Branching on symmetry in a 2-RDM bound: 8 electrons in 6 orbitals of glycolic acid with its C3–O5 bond stretched to 2.60 Å

Glycolic acid (C₂H₄O₃, SMILES OCC(=O)O, with its heavy atoms numbered from the left), with its C3–O5 bond stretched from 1.33 to 2.60 Å. Its heavy atoms lie in the xy plane. Bond lengths in Å: C3–O4 1.20. We keep 8 electrons in 6 localized RHF/6-31G* orbitals, and freeze the other 32. Filled in the mean field: 1 = σ(C3–O5), 2 = πz(C3–O4), 3 = π(C3–O4), 4 = pz(O5). Empty: 5 = πz*(C3–O4), 6 = σ*(O4–C3–O5).

H = Σ h_pq E_pq + ½ Σ (pq|rs)(E_pq E_rs − δ_qr E_ps), where E_pq = a_p†a_q + b_p†b_q, and a and b annihilate up and down electrons. Our bounds are for this finite model, defined by these rounded integrals, with h_pq = h_qp, (pq|rs) = (qp|rs) = (rs|pq) and all others zero. Repulsion integrals under 2 were replaced by their mean field. All energies are in millihartree.
h11 = −2851, h22 = −3199, h33 = −3259, h44 = −2882, h55 = −2614, h66 = −2767, h13 = 26, h16 = −95, h24 = 5, h25 = 226, h36 = 114, h45 = 11
(11|11) = 504, (11|22) = 238, (11|33) = 244, (11|44) = 520, (11|55) = 287, (11|66) = 408, (22|22) = 624, (22|33) = 586, (22|44) = 163, (22|55) = 514, (22|66) = 396, (33|33) = 669, (33|44) = 173, (33|55) = 473, (33|66) = 413, (44|44) = 764, (44|55) = 186, (44|66) = 349, (55|55) = 560, (55|66) = 442, (66|66) = 483
(12|12) = 3, (13|13) = 19, (14|14) = 26, (15|15) = 10, (16|16) = 157, (23|23) = 28, (25|25) = 142, (26|26) = 10, (35|35) = 14, (36|36) = 99, (46|46) = 11, (56|56) = 21
(11|13) = 16, (11|16) = 92, (11|25) = 40, (11|36) = 67, (11|45) = −9, (22|13) = −18, (22|16) = −100, (22|24) = −3, (22|25) = −110, (22|36) = −95, (22|45) = 9, (33|13) = −10, (33|16) = −95, (33|24) = −3, (33|25) = −120, (33|36) = −133, (33|45) = 8, (44|13) = 49, (44|16) = 194, (44|25) = 18, (44|36) = 60, (44|45) = −22, (55|13) = −40, (55|16) = −127, (55|25) = 23, (55|36) = −7, (55|45) = 9, (66|13) = −23, (66|16) = −50, (66|25) = 29, (66|36) = 33
(12|15) = 4, (12|26) = −4, (12|35) = −4, (12|56) = −6, (13|16) = 49, (13|25) = −24, (13|36) = −18, (13|45) = −3, (14|34) = 5, (14|46) = 17, (14|56) = −2, (15|23) = −5, (15|26) = −5, (15|35) = −5, (15|56) = −13, (16|25) = −22, (16|36) = 2, (16|45) = −11, (23|26) = −7, (23|35) = −11, (23|56) = 14, (24|25) = 3, (24|36) = 2, (25|36) = 93, (26|35) = 11, (26|56) = 6, (34|46) = 3, (35|56) = 4, (36|45) = −2

We want a narrow window on the energy E of the lowest singlet. Does symmetry help more than further positivity conditions? The variational 2-RDM (two-electron reduced density matrix) lower bound, or bootstrap, is a semidefinite program. Its unknowns are the one- and two-body moments (expectation values), and it minimizes ⟨H⟩ under conditions that the true state meets. The moments that it finds, the minimizer, need not be those of any state. They can be taken real, and averaged over spin rotations and the changes of orbitals' signs that leave H unchanged. We start with the sum rules ⟨N⟩ = 8, ⟨E_pq N⟩ = 8⟨E_pq⟩ and ⟨S²⟩ = 0, and with ⟨O†O⟩ ≥ 0 for every O that removes two electrons (the P condition), adds two (Q) or moves one (G). Our plan from the start is to branch on a symmetry. In the first step we compare that with some cheap conditions, and then we set a target for the gap. At each later step we try further conditions, going on to larger ones, up to a limit, if none gains much. We shortlist them by their results, and from that list keep the cheapest that meets the target, or else the cheapest that gains at least half as much as the best.

For orbital 1, say, α1 = a1†a1, β1 = b1†b1, α1′ = 1 − α1, n1 = E11, m1 = 2 − n1, S1 is its spin, and s1 and d1 project on single and double occupation. A configuration lists the number of electrons in each orbital. The upper bound comes from a trial state, here the lowest singlet eigenvector, at −14370.877. Its main configurations, with their weights rounded down, are 222200 87.6%, 022202 6.0%, 211211 1.6%, 202220 1.6%, 122201 1.2%, 220202 0.44%. Numbers are computed in floating point unless they are called proved. Proved bounds are rounded outwards. Unproved energies and gains can be off by 1 in their last digit, as we round them so that they add up. Working uses the printed numbers, an expectation value given without working uses the unrounded moments, and a 0 may be a small number rounded.

Step 1. P, Q and G give −14373.894, which leaves a gap of 3.017. We show a few of the moments, rounded, in units of 10⁻⁴. We mostly pick ones that differ a lot from the trial state's, or that a test below depends on.
moment | meaning | trial state | minimizer
d5 | πz*(C3–O4) doubly occupied | 197 | 245
n5 | electrons in πz*(C3–O4) | 630 | 722
m2n5 | holes in πz(C3–O4) times electrons in πz*(C3–O4) | 994 | 1133
n5n6 | electrons in πz*(C3–O4) times electrons in σ*(O4–C3–O5) | 331 | 438
S5·S6 | spin correlation of πz*(C3–O4) and σ*(O4–C3–O5) | −32 | −58
E52² | a pair from πz(C3–O4) to πz*(C3–O4) | −2595 | −2798
E63² | a pair from π(C3–O4) to σ*(O4–C3–O5) | −1234 | −1571
Against the trial state, the minimizer changes the terms of H that move no electrons by +5.58. Among the others, it saves most on moving a pair from π(C3–O4) to σ*(O4–C3–O5) (−3.34), then a pair from πz(C3–O4) to πz*(C3–O4) (−2.88), then a pair from σ(C3–O5) to σ*(O4–C3–O5) (−1.29).

To find the numbered tests, we scan thousands of simple inequalities at the minimizer, and pick a few that it breaks, favouring short ones with a large estimated gain.

(1) X = α2′ + β6 − α5 takes integer values, so X(X − 1) ≥ 0.
⟨½X(X − 1)⟩ = ⟨α5 − α2′α5 + α2′β6 − α5β6⟩ = 361 − 330 + 80 − 129 = −18, which is impossible. The trial state gives 7.6.

Erdahl's T1 condition is ⟨O†O + OO†⟩ ≥ 0 for any sum O of products of three annihilators. The three-body terms cancel. T2 is like T1, but for products of a creator followed by two annihilators. Braces limit O to some orbitals. Three sets in braces give the orbitals for each of O's three factors. Doublet or quartet limits O to that spin. We can ask that a few orbitals have a positive reduced density matrix, with only the electron numbers and spins that the other orbitals can complete. Its higher moments are new unknowns, shared with any other condition on those orbitals.
A condition's cost is its number of Lagrange multipliers: one for an equation or inequality, and r(r + 1)/2 for each spin block with r rows, which makes 2034 for P, Q and G. Its least eigenvalue is that of its matrix at the current minimizer, in the moments' units, with a row for each distinct product of operators. Its gain is the rise in the bound when we add it and solve again. A density matrix has a row for each allowed state. Higher moments are chosen to make the least eigenvalue as large as possible, even where kept conditions share them.
To search for good orbitals for a type of condition, we estimate the gains of many choices, solve with up to three of the most promising, and list the best. Other candidates may just take the orbitals of a numbered test. In all we solve with 10 conditions, and list 5.
condition | cost | least eigenvalue | gain
quartet T2 on {1,3,6} | 45 | −16 | 0.116
density matrix of {2,5,6} | 91 | −1.9 | 0.144
T1 on {1,5}{5,6}{2,3,5} | 199 | −26 | 0.154
quartet T1 | 210 | 0.14 | 0.000
T1 on {1,3,5,6} | 220 | −37 | 0.213

Now consider symmetry. Every term of H changes the number of electrons in {1,3,6} by an even amount, so an eigenstate can be taken to have a definite parity there, which is that of the number of singly occupied orbitals.
{1,3,6} is even in the trial state, which requires four inequalities. The minimizer does worst on s1 + s3 − s6 ≥ 0, with ⟨s1 + s3 − s6⟩ = 174 + 200 − 338 = 36, which passes this test.

We can add the density matrix of such a set with both parities, or branch: solve once with only its even states and once with only its odd ones, and take the lower of the two bounds.
orbitals | both parities | even | odd | gain
{1,3,6} | −14373.555 | −14373.448 | −14242.362 | 0.446
As planned, we branch on {1,3,6}, which gains more than the best of the conditions above, though we put a low cap on their cost. The density matrix with both parities already gives 0.339 of that gain. Adding all of T1 instead would gain 1.204 at a cost of 2695. The odd branch is already above the trial state, so only the even one needs more work, and its gap is 2.571. We set a target of 0.3. From now on, a density matrix keeps only the states that can occur in that branch.

Step 2.
moment | meaning | trial state | minimizer
d5 | πz*(C3–O4) doubly occupied | 197 | 235
n5 | electrons in πz*(C3–O4) | 630 | 696
m2n5 | holes in πz(C3–O4) times electrons in πz*(C3–O4) | 994 | 1104
n5n6 | electrons in πz*(C3–O4) times electrons in σ*(O4–C3–O5) | 331 | 369
E52² | a pair from πz(C3–O4) to πz*(C3–O4) | −2595 | −2747

The negative eigenvalues of the whole T1 matrix, over spin orbitals, add up to −357 in those units, with most weight on products of the orbitals 156 (19%), 255 (13%), 256 (12%) and 126 (10%). Those of T2 add up to −2690, led by 5†16 (6%), 1†15 (5%), 2†16 (5%) and 6†56 (5%).

(2) This tests the amplitude for moving two electrons from σ(C3–O5) and πz*(C3–O4) to πz(C3–O4) and σ*(O4–C3–O5) with the T2 operators u = a6†a2a5, v = a1†a2a4 and w = b1†a2b2, writing (u,v) for ⟨u†v + vu†⟩.
(u,u) = ⟨α2α5α6′ + α2′α5′α6⟩ = ⟨α5 − α2′α5 + α2′α6 − α5α6⟩ = 348 − 327 + 70 − 83 = 8
(v,v) = ⟨α1′α2α4 + α1α2′α4′⟩ = ⟨α1′ − α1′α2′ − α1′α4′ + α2′α4′⟩ = 734 − 22 − 4 + 0 = 708
(w,w) = ⟨β1′α2β2 + β1α2′β2′⟩ = ⟨β1′ − β1′α2′ − β1′β2′ + α2′β2′⟩ = 734 − 27 − 22 + 212 = 897
(u,v) = ⟨a4†a6†a5a1⟩ = 50
(u,w) = ⟨a6†b2†b1a5⟩ = 103
(v,w) = ⟨a4†b1†b2a1⟩ = 3
For O = 11u − v − w, (O,O) = 121(8) + 708 + 897 − 22(50) − 22(103) + 2(3) = −787, which is impossible. The trial state gives 1292. Mixing in 787/2079 ≈ 38% of the trial state would repair it, so alone it can close at most that much of the gap.

T2′ extends T2 by letting each of its two squares add its own single annihilators, on any of the same orbitals, to O. A triangle inequality says that the probabilities of an occupation pattern on three spin orbitals and of its opposite have a nonnegative sum.
We solve with 25 conditions, and list 12. From a long list like this one we also drop some at random, but never the best of all.
condition | cost | least eigenvalue | gain
(2) alone | 1 | – | 0.059
(2) with any coefficients | 6 | −7.2 | 0.064
T1 on {5}{2,5}{1,3,6} | 51 | −15 | 0.094
T2′ on {1,2} | 81 | 62 | 0.000
quartet T2 on {1,6}†{1,3,5,6}{2,3,5,6} | 210 | −12 | 0.257
T1 on {1,2,5,6} | 220 | −17 | 0.100
T1 on {1,3,5,6} | 220 | −8.9 | 0.028
T2′ on {1,6}†{2,5}{2,4,5} | 372 | −23 | 0.262
all triangle inequalities | 440 | 0.35 | 0.000
T2′ on {1,3,5} | 606 | −3.6 | 0.002
T1 on {1,2,3,5,6} | 875 | −44 | 0.637
quartet T2 on {1,2,3,5,6} | 1275 | −51 | 1.127
We keep T1 on {1,2,3,5,6}, and the gap falls to 1.934.

Step 3.
moment | meaning | trial state | minimizer
m4 | holes in pz(O5) | 12 | 46
m2n5 | holes in πz(C3–O4) times electrons in πz*(C3–O4) | 994 | 1062
m4n5 | holes in pz(O5) times electrons in πz*(C3–O4) | 12 | 63
n5n6 | electrons in πz*(C3–O4) times electrons in σ*(O4–C3–O5) | 331 | 376
E63² | a pair from π(C3–O4) to σ*(O4–C3–O5) | −1234 | −1453

The negative eigenvalues of T1 add up to −68, led by 156 (24%), 256 (20%), 455 (11%) and 356 (8%). Those of T2 add up to −2011, led by 3†16 (3%), 2†16 (3%), 1†15 (3%) and 2†35 (3%).

(3) This tests the amplitude for moving an electron from σ(C3–O5) to σ*(O4–C3–O5) with the T2 operators u = a6†a2a5, v = a1†a2a5, w = b6†b2a5 and x = b1†a2b2.
(u,u) = ⟨α2α5α6′ + α2′α5′α6⟩ = ⟨α5 − α2′α5 + α2′α6 − α5α6⟩ = 343 − 316 + 67 − 82 = 12
(v,v) = ⟨α1′α2α5 + α1α2′α5′⟩ = ⟨α2′ − α1′α2′ + α1′α5 − α2′α5⟩ = 318 − 20 + 29 − 316 = 11
(w,w) = ⟨β2α5β6′ + β2′α5′β6⟩ = ⟨α5 − β2′α5 + β2′β6 − α5β6⟩ = 343 − 215 + 67 − 106 = 89
(x,x) = ⟨β1′α2β2 + β1α2′β2′⟩ = ⟨β1′ − β1′α2′ − β1′β2′ + α2′β2′⟩ = 722 − 22 − 20 + 204 = 884
(u,v) = ⟨a6†a1α2′ − a6†a1α5⟩ = −20 − (−14) = −6
(u,w) = ⟨a2†b6†b2a6⟩ = −20
(u,x) = ⟨a6†b2†b1a5⟩ = 77
(v,w) = ⟨a2†b6†b2a1⟩ = −15
(v,x) = ⟨a5†b1†b2a1⟩ = 14
(w,x) = ⟨a2†b6†b1a5⟩ = 4
For O = 11u + 8v + 3w − x, (O,O) = 121(12) + 64(11) + 9(89) + 884 + 176(−6) + 66(−20) − 22(77) + 48(−15) − 16(14) − 6(4) = −1197, which is impossible. The trial state gives 1121. So alone it can close at most 1197/2318 ≈ 52% of the gap.

We solve with 14 conditions, and list 9.
condition | cost | least eigenvalue | gain
(3) alone | 1 | – | 0.038
T2 on {1,6}†{2}{2,5} | 24 | −8.3 | 0.043
density matrices of {1,2,3}, {2,4,5} and {3,5,6} | 209 | −1.5 | 0.096
T1 on {1,2,3,4} | 220 | 8837 | 0.000
quartet T2 on {1,2,3,6}†{1,5,6}{2,5,6} | 300 | −10 | 0.113
density matrix of {2,3,5,6} | 364 | −1.4 | 0.988
all triangle inequalities | 440 | 2.7 | 0.000
T2′ on {1,3,6}†{2,5}{1,3,6} | 1252 | −20 | 0.399
quartet T2 on {1,2,3,5,6} | 1275 | −14 | 0.547
We keep the density matrix of {2,3,5,6}, and the gap falls to 0.946.

Step 4.
moment | meaning | trial state | minimizer
m4 | holes in pz(O5) | 12 | 36
m4n5 | holes in pz(O5) times electrons in πz*(C3–O4) | 12 | 47
S4·S5 | spin correlation of pz(O5) and πz*(C3–O4) | −8 | −19
E61 | an electron from σ(C3–O5) to σ*(O4–C3–O5) | −1127 | −1103
E63² | a pair from π(C3–O4) to σ*(O4–C3–O5) | −1234 | −1288
Against the trial state, the minimizer changes the terms of H that move no electrons by +2.45. Among the others, it saves most on moving an electron from σ(C3–O5) to σ*(O4–C3–O5) (−1.01), then a pair from π(C3–O4) to σ*(O4–C3–O5) (−0.54), then two electrons from σ(C3–O5) and pz(O5) to πz*(C3–O4) and σ*(O4–C3–O5) (−0.45).

The negative eigenvalues of T1 add up to −50, led by 156 (31%), 256 (20%), 455 (12%) and 125 (11%). Those of T2 add up to −1033, led by 1†16 (4%), 2†16 (4%), 1†15 (4%) and 3†16 (3%).

We solve with 11 conditions, and list 5.
condition | cost | least eigenvalue | gain
T1 on {2}{1,2,3,6}{1,2,4,5} | 289 | −1.4 | 0.001
density matrix of {1,2,3,5} | 364 | −0.70 | 0.382
T2 on {1,3,6}†{2,5}{1,3,6} | 837 | −12 | 0.192
T2′ on {1,3,5,6}†{2,5}{2,5,6} | 981 | −9.0 | 0.080
quartet T2 on {1,2,3,5,6} | 1275 | −8.4 | 0.314
We keep the density matrix of {1,2,3,5}, and the gap falls to 0.564.

Step 5.
moment | meaning | trial state | minimizer
m4 | holes in pz(O5) | 12 | 28
m4n5 | holes in pz(O5) times electrons in πz*(C3–O4) | 12 | 31
S4·S5 | spin correlation of pz(O5) and πz*(C3–O4) | −8 | −19
E61 | an electron from σ(C3–O5) to σ*(O4–C3–O5) | −1127 | −1118
E63² | a pair from π(C3–O4) to σ*(O4–C3–O5) | −1234 | −1275

The negative eigenvalues of T1 add up to −20, led by 156 (42%), 455 (14%), 256 (12%) and 255 (7%). Those of T2 add up to −417, led by 1†16 (7%), 2†16 (4%), 6†56 (4%) and 1†15 (3%).

We solve with 17 conditions, and list 10.
condition | cost | least eigenvalue | gain
density matrix of {1,3,5,6} | 159 | −0.45 | 0.116
density matrices of {1,2,4}, {1,2,6} and {2,4,5} | 209 | −0.82 | 0.016
density matrices of {1,2,4}, {1,2,6}, {1,3,4} and {2,4,5} | 289 | −0.82 | 0.016
T2 on {1,3,6}†{2,5}{1,3,6} | 837 | −4.2 | 0.063
T1 on {1,2,3,4,5} | 875 | 0.14 | 0.000
quartet T2 on {1,2,3,5,6} | 1275 | −4.0 | 0.109
all of T1 | 2695 | −4.1 | 0.091
quartet T2 on {1,2,3,5,6}†{1,3,4,5,6}{2,3,4,5,6} | 2850 | −5.8 | 0.155
T2′ on {1,3,4,6} | 2928 | −1.0 | 0.014
T2 on {1,2,3,5,6}†{1,2,3,6}{1,2,3,5,6} | 8535 | −7.1 | 0.209
We keep the density matrix of {1,3,5,6}, and the gap falls to 0.448.

Step 6.
moment | meaning | trial state | minimizer
m4 | holes in pz(O5) | 12 | 21
m4n5 | holes in pz(O5) times electrons in πz*(C3–O4) | 12 | 23
S4·S5 | spin correlation of pz(O5) and πz*(C3–O4) | −8 | −14
E61 | an electron from σ(C3–O5) to σ*(O4–C3–O5) | −1127 | −1125
E61E52 | electrons from σ(C3–O5) to σ*(O4–C3–O5) and from πz(C3–O4) to πz*(C3–O4) | 389 | 482

The negative eigenvalues of T1 add up to −13, led by 156 (46%), 256 (14%), 455 (11%) and 356 (7%). Those of T2 add up to −287, led by 1†16 (8%), 6†56 (4%), 1†15 (4%) and 6†26 (3%).

condition | cost | least eigenvalue | gain
density matrices of {1,2,4}, {1,2,6}, {1,3,4} and {2,4,5} | 289 | −0.37 | 0.008
T2 on {1,3,4,5,6}†{1,6}{1,3,4,6} | 2155 | −2.4 | 0.012
all of T1 | 2695 | −3.6 | 0.068
T2 on {1,2,3,5,6}†{1,2,3,6}{1,2,3,5,6} | 8535 | −5.8 | 0.178
We keep T2 on {1,2,3,5,6}†{1,2,3,6}{1,2,3,5,6}, and the gap falls to 0.270.

That meets the target. Without branching, the same additions and the density matrix of {1,3,6} with both parities would leave 0.287. For comparison, the even branch would leave 1.744 with all of T1 at a cost of 2695, or 0.073 with all of T2′ at a cost of 30201.

For the conditions that we kept, the Lagrange multipliers write H as a constant plus terms with nonnegative expectation values (a sum-of-squares certificate, too long to print). Rounding them and the trial state, checking in exact arithmetic and rounding the result outwards proves that the odd branch is at least −14242.363, and that −14371.148 ≤ E ≤ −14370.877.
Evaluating the certificate in the trial state shows where the remaining gap is, rounded so as to add up: 0.053 in Q, 0.085 in G, 0.006 in T1 on {1,2,3,5,6}, 0.018 in the density matrix of {2,3,5,6}, 0.007 in the density matrix of {1,2,3,5}, 0.007 in the density matrix of {1,3,5,6} and 0.094 in T2 on {1,2,3,5,6}†{1,2,3,6}{1,2,3,5,6}. The other conditions have under 0.001 each.